Bottom of the lowest band, from local energies, in a body-centred tetragonal lattice with space group I4/mmm

A particle in the infinite continuum has H = −∇² + V, where

V = −0.5 C₁ − 0.5 C₂
C₁ = cos x cos z + cos y cos z
C₂ = cos x cos y

The coordinates are the phases bᵢ·r of the conventional cell's reciprocal basis, so ∇² = ∂x² + ∂y² + 0.25∂z², with energies in units of ħ²b₁²/2m. Reciprocal vectors G = (h, j, l) have integer entries with h + j + l even, and |G|² = h² + j² + 0.25l². Bound the least energy E₀, which is measured from V's mean.

Bounds are rounded outwards (lower ones down, upper ones up). Percentages come from the printed numbers.

Term by term, V ≥ v = −(0.5×2 + 0.5×1) = −1.5. To improve on E₀ ≥ −1.5, write H = (∇ + ∇S)†·(∇ + ∇S) + ε, with S real and periodic. Here ε = V + ∇²S − |∇S|² is the local energy of exp(−S). The first term is nonnegative and annihilates exp(−S), so min ε ≤ E₀ ≤ max ε (Barta).

Build S from C₁ and C₂. Each symmetrized wave C below has −∇²C = tC, so its coefficient in ∇Cᵢ·∇Cⱼ is that in CᵢCⱼ times (tᵢ + tⱼ − t)/2.

wave | t | size at most
C₁ | 1.25 | 2
C₂ | 2 | 1
C₃ = cos 2z | 1 | 1
C₄ = cos x cos y cos 2z | 3 | 1
C₅ = cos 2x + cos 2y | 4 | 2
C₆ = cos 2x cos 2z + cos 2y cos 2z | 5 | 2
C₇ = cos 2x cos y cos z + cos x cos 2y cos z | 5.25 | 2
C₈ = cos 2x cos 2y | 8 | 1

C₁² = 1/2 + (1/2) C₃ + C₂ + C₄ + (1/4) C₅ + (1/4) C₆, so |∇C₁|² = 5/8 + (3/8) C₃ + (1/4) C₂ − (1/4) C₄ − (3/16) C₅ − (5/16) C₆
C₁C₂ = (1/2) C₁ + (1/2) C₇, so ∇C₁·∇C₂ = (1/2) C₁ − (1/2) C₇
C₂² = 1/4 + (1/4) C₅ + (1/4) C₈, so |∇C₂|² = 1/2 − (1/2) C₈

For S = s₁C₁ + s₂C₂, ε has mean −0.625 s₁² − 0.5 s₂², and its terms include C₁ times −0.5 − 1.25 s₁ − s₁s₂ and C₂ times −0.5 − 2 s₂ − 0.25 s₁².

The coefficients −0.4 and −0.25 would make ∇²S cancel V. Tuned for a term-by-term estimate, S = −0.29 C₁ − 0.26 C₂ gives
ε = −0.0863625 − 0.2129 C₁ − 0.001025 C₂ − 0.0315375 C₃ + 0.021025 C₄ + 0.01576875 C₅ + 0.02628125 C₆ + 0.0754 C₇ + 0.0338 C₈.
The waves add up to at most 0.7481 in size, so E₀ ≥ −0.835.

Tuned for the true minimum, S = −0.39 C₁ − 0.14 C₂ gives
ε = −0.1048625 − 0.0671 C₁ − 0.258025 C₂ − 0.0570375 C₃ + 0.038025 C₄ + 0.02851875 C₅ + 0.04753125 C₆ + 0.0546 C₇ + 0.0098 C₈.
At (0, 0, π/2), ε ≈ −0.372, and subdivision proves −0.386 ≤ ε ≤ 0.23 everywhere.

Since min ε is concave in S, it can be maximized numerically, and then proved by subdivision. The listed waves join S in order of their terms' sizes in the last ε above. The shortfall is measured from the upper end of −0.18447 ≤ E₀ ≤ −0.18446, which Ritz's method and a Schur complement give in 833 fully symmetric functions (the ground state is positive, so it has that symmetry).

waves in S | rounded coefficients of C₁, C₂ | E₀ ≥ | relative shortfall | time
C₁ and C₂ | −0.39, −0.13 | −0.385 | 109% | 49 ms
+ C₆, C₇ | −0.45, −0.19 | −0.273 | 48% | 0.2 s
+ C₃, C₄, C₅, C₈ | −0.46, −0.23 | −0.230 | 25% | 3.2 s
+ 8 more from the previous row's ε | −0.48, −0.26 | −0.197 | 6.8% | 0.5 s
+ 16 more from the previous row's ε | −0.48, −0.26 | −0.1869 | 1.3% | 0.98 s

Second-order perturbation theory gives −0.5²×(1/2)/1.25 − 0.5²×(1/4)/2 ≈ −0.1313, which is provably too high, by about 29% of |E₀|.

Scale V by λ, and compare the first row's bound and relative shortfall with those of the Schur complement on the 4 functions of least t, which lowers λV among the rest to a floor proved afresh for each λ. Barta's bounds use the unrounded coefficients.

λ | E₀ at most | floor of λV | rounded coefficients in S | Barta | Schur
0.25 | −0.0089561 | −0.375 | −0.11, −0.060 | −0.02390 (167%) | −0.0089582 (0.023%)
1 | −0.18446 | −1.5 | −0.39, −0.13 | −0.385 (109%) | −0.1895 (2.7%)
4 | −2.75 | −6 | −1.0, −0.18 | −3.19 (16%) | −4.03 (47%)
16 | −17.20 | −24 | −2.4, −0.20 | −17.69 (2.8%) | −24.4 (42%)

Barta's bound is the higher only at λ = 4 and 16.